Five pairs in 10 levels with a shell gap, with constant pairing

A grain has 10 twofold levels at ε₁, …, ε₁₀ = 0, 1, 2, 3, 4, 6, 7, 8, 9, 10. With b_i† creating a pair in level i and n_i = b_i†b_i = 0 or 1, H = Σ 2ε_i n_i − Σ G_ij b_i†b_j, where G_ij = 0.3 for all i and j. Bound the lowest energy E of 10 electrons that are all paired (252 states).

Bounds are rounded outwards (lower ones down, upper ones up). Gaps come from the printed numbers.

The best single filling of five levels gives E ≤ 20 − 1.5 = 18.5. Second-order perturbation theory lowers that by 0.3²/4 + 0.3²/6 + 0.3²/6 + 0.3²/8 + … (25 terms) ≈ 0.217, to 18.283, which the bounds below show to be over E. ⟨H⟩ is linear in the positive matrix P_ij = ⟨b_i†b_j⟩ of trace 5, and a single pair's energies are ≥ −0.48, 1.63, 3.67, 5.70, …, so E ≥ 5·(−0.48) = −2.40. Yang's cap of 5·6/10 = 3 on P's eigenvalues gives E ≥ 3·(−0.48) + 2·1.63 ≥ 1.82.

Projected BCS gives E ≤ 18.2164 and diagonalization gives E ≤ 18.2120, a gain of 0.288 on the single filling, and gaps are shares of that. Minimizing ⟨H⟩ under more and more conditions that every state obeys (⪰ 0 marks a Gram matrix) gives lower bounds:
(1) P ⪰ 0, ⟨n_i⟩ ≤ 1 and Σ⟨n_i⟩ = 5 (55 moments, 20 ms): E ≥ 11.0041, gap 2503%. This optimum has |P(1,2)| = 1.00, above √((1 − ⟨n₁⟩)(1 − ⟨n₂⟩)) = √((1 − 1.00)(1 − 1.00)), which (2) forbids.
(2) Holes, ⟨b_i b_j†⟩ ⪰ 0 (55 moments, 20 ms): E ≥ 18.2066, gap 1.9%.
(3) Positive density matrices for all 45 sets of two levels (100 moments, 0.1 s): E ≥ 18.2066, no gain to these digits.
(4) ⟨n_i n_j⟩ ⪰ 0 and Σ_j ⟨n_i n_j⟩ = 5⟨n_i⟩ (100 moments, 0.1 s): E ≥ 18.2081, gap 1.4%.
(5) The 20 matrices ⟨m b_i†b_j + (1 − m) b_j b_i†⟩ ⪰ 0, with m = n_k or 1 − n_k and i, j ≠ k (100 moments, 0.1 s): E ≥ 18.2081, no gain to these digits.
(6) Both halves of (5) separately, with Σ_(k≠i,j) ⟨n_k b_i†b_j⟩ = 4 P_ij for i ≠ j (460 moments, 0.4 s): E ≥ 18.2094, gap 0.90%.
At (5), dropping (2) gives 18.1967, (3) gives 18.2066 and (4) gives 18.2066.

Some of the moments at some of these optima (uncertified), beside the trial states':
optimum | (1) | (2) | (4) | (6) | projected BCS | diagonalization
⟨n₁⟩ | 1.00 | 1.00 | 1.00 | 1.00 | 1.00 | 1.00
⟨n₂⟩ | 1.00 | 1.00 | 1.00 | 1.00 | 1.00 | 1.00
⟨n₃⟩ | 1.00 | 0.99 | 0.99 | 0.99 | 0.99 | 0.99
⟨n₄⟩ | 1.00 | 0.99 | 0.99 | 0.99 | 0.99 | 0.99
⟨n₅⟩ | 0.80 | 0.98 | 0.98 | 0.98 | 0.98 | 0.98
⟨n₆⟩ | 0.09 | 0.02 | 0.02 | 0.02 | 0.02 | 0.02
⟨n₇⟩ | 0.05 | 0.01 | 0.01 | 0.01 | 0.01 | 0.01
⟨n₈⟩ | 0.03 | 0.01 | 0.01 | 0.01 | 0.01 | 0.01
⟨n₉⟩ | 0.02 | 0.005 | 0.005 | 0.005 | 0.004 | 0.004
⟨n₁₀⟩ | 0.02 | 0.003 | 0.003 | 0.003 | 0.003 | 0.003
P(5,1) | 0.89 | 0.01 | 0.01 | 0.01 | 0.01 | 0.01
P(5,4) | 0.89 | 0.02 | 0.02 | 0.01 | 0.01 | 0.01
P(5,6) | 0.26 | 0.11 | 0.11 | 0.10 | 0.09 | 0.10
P(5,7) | 0.20 | 0.07 | 0.07 | 0.07 | 0.07 | 0.07
P(5,10) | 0.11 | 0.04 | 0.03 | 0.03 | 0.04 | 0.03
P's top eigenvalue | 5.00 | 1.07 | 1.07 | 1.07 | 1.06 | 1.06

In all, E is 18.2094 to 18.2120, with the lower bound from step (6), whose own certificate isn't printed. Other sectors are bounded by separate runs of step (6) and of the trial states. A single electron added to level 6 blocks it and brings ε = 6, for an energy of 24.3135 to 24.3144, while 5 pairs have 18.2094 to 18.2120 and 6 have 29.8510 to 29.8547. The first minus the mean of the other two, an odd–even difference, is 0.2801 to 0.2842, so an unpaired electron in this level costs energy.